The best order of 6 unequal ions in a linear harmonic trap

6 classical particles move on the x axis: 3 of kind A (charge q = 1, trap energy x²), 2 of kind B (charge q = 1, trap energy 1.5x²) and 1 of kind C (charge q = 4, trap energy 0.5x²). A pair at distance r adds qq′/r. Find the order in the ground state, and enclose its energy E₀.

Bounds, including the cost of other orders, are rounded outwards (lower ones down, upper ones up), and the closest rival's energy down and its slack up. Percentages come from the printed bounds.

Clusters first. Write each trap energy as kx²/2. The k total 13, so Lagrange's identity bounds the trap energy below by Σ_pairs kk′r²/26, and each pair can be minimized alone.
pair | number | energy | best r | minimum
AA | 3 | (2/13)r² + 1/r | 1.481 | 1.0127
AB | 6 | (3/13)r² + 1/r | 1.294 | 1.1592
AC | 3 | (1/13)r² + 4/r | 2.962 | 2.0253
BB | 1 | (9/26)r² + 1/r | 1.13 | 1.3270
BC | 2 | (3/26)r² + 4/r | 2.588 | 2.3184
So E₀ ≥ 22.03. The sum of a triple's three such pair energies has the minimum (certified as below) AAA 3.390 (×1), ABA 3.568 (×6), AAC 5.269 (×3), ABB 3.981 (×3), ABC 5.599 (×6), BBC 6.154 (×1). Each pair lies in 4 triples, and dividing the total by 4 gives E₀ ≥ 23.07. The 15 clusters of 4, divided by 6, give 24.12. The 6 clusters of 5, divided by 4, give 25.00.

In a fixed order each pair energy is convex in x′ − x, so it lies above its tangent at trial positions, a constant force qq′/r². The particles then decouple. With G the net force on one from the others, minimizing kx²/2 − Gx gives E ≥ E_trial − Σ (kx − G)²/(2k) for that whole order. Take AABBAC at −1.6, −0.9, −0.3, 0.3, 1, 2.8. For each later particle, a row gives the distance, the pair energy and the force on that particle.
A₁ | 0.7, 1.429, 2.041 | 1.3, 0.769, 0.592 | 1.9, 0.526, 0.277 | 2.6, 0.385, 0.148 | 4.4, 0.909, 0.207
A₂ | 0.6, 1.667, 2.778 | 1.2, 0.833, 0.694 | 1.9, 0.526, 0.277 | 3.7, 1.081, 0.292
B₃ | 0.6, 1.667, 2.778 | 1.3, 0.769, 0.592 | 3.1, 1.29, 0.416
B₄ | 0.7, 1.429, 2.041 | 2.5, 1.6, 0.64
A₅ | 1.8, 2.222, 1.235
particle | G | kx | slack
A₁ | −3.265 | −3.2 | 0.0011
A₂ | −2 | −1.8 | 0.010
B₃ | −0.416 | −0.9 | 0.039
B₄ | 1.068 | 0.9 | 0.0047
A₅ | 1.823 | 2 | 0.0078
C₆ | 2.79 | 2.8 | 5.0×10⁻⁵
The rows' pair energies sum to 4.018 + 4.107 + 3.726 + 3.029 + 2.222, and the trap adds 8.560. The minimum for AABBAC is therefore in [25.599, 25.663].

trial for AABBAC | lower | upper | gap/E₀
equal spacing 0.9 from −2.05, matched to the equilibrium | 4 | 29 | 97%
equilibrium rounded to 0.1 | 25.599 | 25.663 | 0.25%
equilibrium rounded to 0.01 | 25.6496 | 25.6534 | 0.015%
equilibrium rounded to 0.001 | 25.652911 | 25.652956 | 0.00018%
Measured from the final upper bound, the cluster bounds leave 14%, 10%, 6.0% and 2.5%.

The closest rival, ABBAAC, taken at −1.51, −0.77, −0.17, 0.42, 1.08, 2.86, has the unbalanced forces 0.01, 0.056, −0.104, 0.04, −0.046, 0.023, so it can't go below its energy less its slack, 25.928 − 0.004 = 25.924. Certifying all 30 orders (up to reflection) at their equilibria, in interval arithmetic, took 0.07 s. The table has the lowest 14 and the highest two.
rank | order | spacings | E, at least
1 | AABBAC | 0.71, 0.63, 0.59, 0.68, 1.80 | 25.652950
2 | ABBAAC | 0.74, 0.59, 0.59, 0.66, 1.79 | 25.928
3 | ABABAC | 0.73, 0.58, 0.58, 0.67, 1.80 | 25.983
4 | AAABBC | 0.69, 0.61, 0.59, 0.62, 1.87 | 26.031
5 | AABABC | 0.70, 0.62, 0.58, 0.61, 1.86 | 26.053
6 | ABAABC | 0.73, 0.58, 0.58, 0.61, 1.85 | 26.400
7 | BABAAC | 0.61, 0.59, 0.59, 0.65, 1.79 | 26.65
8 | BAABAC | 0.61, 0.58, 0.58, 0.67, 1.80 | 26.72
9 | BBAAAC | 0.63, 0.57, 0.58, 0.65, 1.78 | 26.89
10 | BAAABC | 0.60, 0.58, 0.57, 0.60, 1.85 | 27.15
11 | AABBCA | 0.70, 0.62, 0.59, 1.15, 0.98 | 31.66
12 | ABABCA | 0.72, 0.57, 0.59, 1.15, 0.98 | 32.05
13 | ABBACA | 0.73, 0.58, 0.59, 1.13, 0.97 | 32.07
14 | ACBAAB | 0.97, 1.15, 0.58, 0.57, 0.59 | 32.86
29 | ABACAB | 0.70, 0.55, 0.93, 0.89, 0.56 | 36.31
30 | BAACAB | 0.57, 0.56, 0.93, 0.89, 0.56 | 37.22
The first equilibrium's energy is at most 25.652951. So 25.652950 ≤ E₀ ≤ 25.652951, and the ground state is AABBAC. Any inequivalent order costs at least 0.27 more, about 1.1% of E₀.